Free energy of the spin-½ XYZ model on the bow-tie lattice at T = 10

The infinite bow-tie lattice has sites A and B in each cell (x,y). The bonds are A–A(1,0), A–B, A–B(−1,0), A–B(0,−1), A–B(−1,−1) and their translates, where a bare letter means cell 0. Each site has Pauli matrices X, Y, Z, and H is the sum of XᵢXⱼ + 2 YᵢYⱼ + 3 ZᵢZⱼ over bonds. Bound f = −T ln tr e^(−H/T) per site.

Bounds are rounded outwards (lower ones down, upper ones up). Gaps and their scale Δ come from the printed numbers, and Δ is rounded up.

Cover the lattice with copies of a tile of N sites. The product of their Gibbs states gives Nf ≤ −T ln tr e^(−H_tile/T) + ⟨cut bonds⟩ (Gibbs–Bogoliubov). For a lower bound, put bonds related by H's symmetries in one class, and divide each coupling in the tile by the share of its class that the tiles keep. H is then the mean of that tiling's symmetric images, and as f is concave in H, Nf is at least the scaled tile's free energy.

The tile 1 = A, 2 = B has these levels.
even number of ↓: on ↑↑, ↓↓, [3, −1; −1, 3] gives 2, 4
odd number of ↓: on ↑↓, ↓↑, [−3, 3; 3, −3] gives −6, 0
The trace is e^(3/5) + 1 + e^(−1/5) + e^(−2/5) ≈ 4.3112, and the cut bonds average zero, so f ≤ −7.3060. It lacks a class of bond, and so gives no lower bound.

The tile 1 = B(0,−1), 2 = A, 3 = B, 4 = A(1,0), repeated by (2,0) and (1,1), has these levels.
even number of ↓: the characteristic polynomial has the factor E³ − 6E² − 216E + 960, and the levels are −14.117, 3 − √145, −6 (×2), 0, 4.299, 3 + √145, 15.818
odd number of ↓: 2 − 2√17, −6 (×2), 1 − √17, 2, 4, 1 + √17, 2 + 2√17
With them unrounded, the trace is e^(1.41) + e^(0.90) + e^(0.62) + 4e^(3/5) + e^(0.31) + … ≈ 21.621, so f ≤ −7.6841. Scaling 1–2, 2–3, 1–4, 2–4, 3–4 by 2 makes the trace e^(2.82) + e^(1.81) + e^(1.25) + 4e^(6/5) + e^(0.62) + … ≈ 44.693, so f ≥ −9.4996.

These are the bounds from the most compact tiles found, with times that leave out that search.
N | bonds kept | f ≥ | f ≤ | time
2 | 1 of 5 | – | −7.3060 | <0.01 s
4 | 5 of 10 | −9.4996 | −7.6841 | <0.01 s
6 | 8 of 15 | −9.5030 | −7.7298 | 0.01 s
8 | 12 of 20 | −9.1832 | −7.8605 | 0.03 s
10 | 16 of 25 | −9.1207 | −7.9242 | 0.4 s

Now order the sites by y, then x, then letter. Give each a shield, a few earlier sites, and let h be its bonds to earlier sites. By strong subadditivity, f is at least the mean over sites of ⟨h⟩ − T[S(site and shield) − S(shield)]. Each term alone is at least −T ln λmax(R), where R is e^(−h/T) traced over the site.
A has the earlier neighbours B(−1,0), A(−1,0), B(0,−1), B(−1,−1), and R spans 2.000 to 4.049. Its shield then grows by B(1,−1).
B has the earlier neighbour A, and R = 2.156. Its shield then grows by B(−1,0), B(1,−1), B(0,−1), B(2,−1).
So −5 ln(4.049 × 2.156) gives f ≥ −10.84. The Markov entropy decomposition instead minimizes that mean over density matrices that agree wherever their images under H's symmetries overlap, with shields grown to k sites. Its gap to the best tiling's f ≤ −7.9242 is given relative to Δ = 1.52, the most that the best lower bound lets f lie below −T ln 2.
k | unknown averages | f ≥ | gap/Δ | time
1 | 114 | −8.9269 | 66% | 0.2 s
2 | 114 | −8.8211 | 59% | 0.1 s
3 | 138 | −8.7076 | 52% | 0.1 s
4 | 174 | −8.5024 | 38% | 0.2 s
5 | 858 | −8.4463 | 34% | 4 s

These are some uncertified averages in the density matrices that attain those bounds.
average | k = 1 | k = 2 | k = 5
⟨XX⟩ on A, A(1,0) | −0.090 | −0.090 | −0.095
⟨YY⟩ on A, A(1,0) | −0.100 | −0.112 | −0.122
⟨ZZ⟩ on A, A(1,0) | −0.033 | −0.135 | −0.134
⟨XX⟩ on A, B | −0.128 | −0.129 | −0.120
⟨YY⟩ on A, B | −0.197 | −0.193 | −0.172
⟨ZZ⟩ on A, B | −0.365 | −0.316 | −0.244
⟨ZZ⟩ on B(−1,0), B(0,−1) | 0.651 | 0.147 | 0.045
⟨ZZ⟩ on B(−1,0), B(−1,−1) | 0.714 | 0.685 | 0.128
⟨ZZ⟩ on A(−1,0), B(0,−1) | −0.207 | 0.374 | 0.086

With translations as the only lattice symmetry, k = 4 gives −8.5160. For comparison, the high-temperature series −T ln 2 − (35/2)T⁻¹ + 21T⁻² + (1559/12)T⁻³ is no bound. It is set beside the bounds on f here.
T | k = 4 ≥ | tiles ≤ | series
40 | −28.189 | −27.999 | −28.148
20 | −14.741 | −14.395 | −14.669
10 | −8.503 | −7.924 | −8.342
5 | −6.051 | −5.156 | −5.086
5/2 | −5.617 | −4.225 | 2.942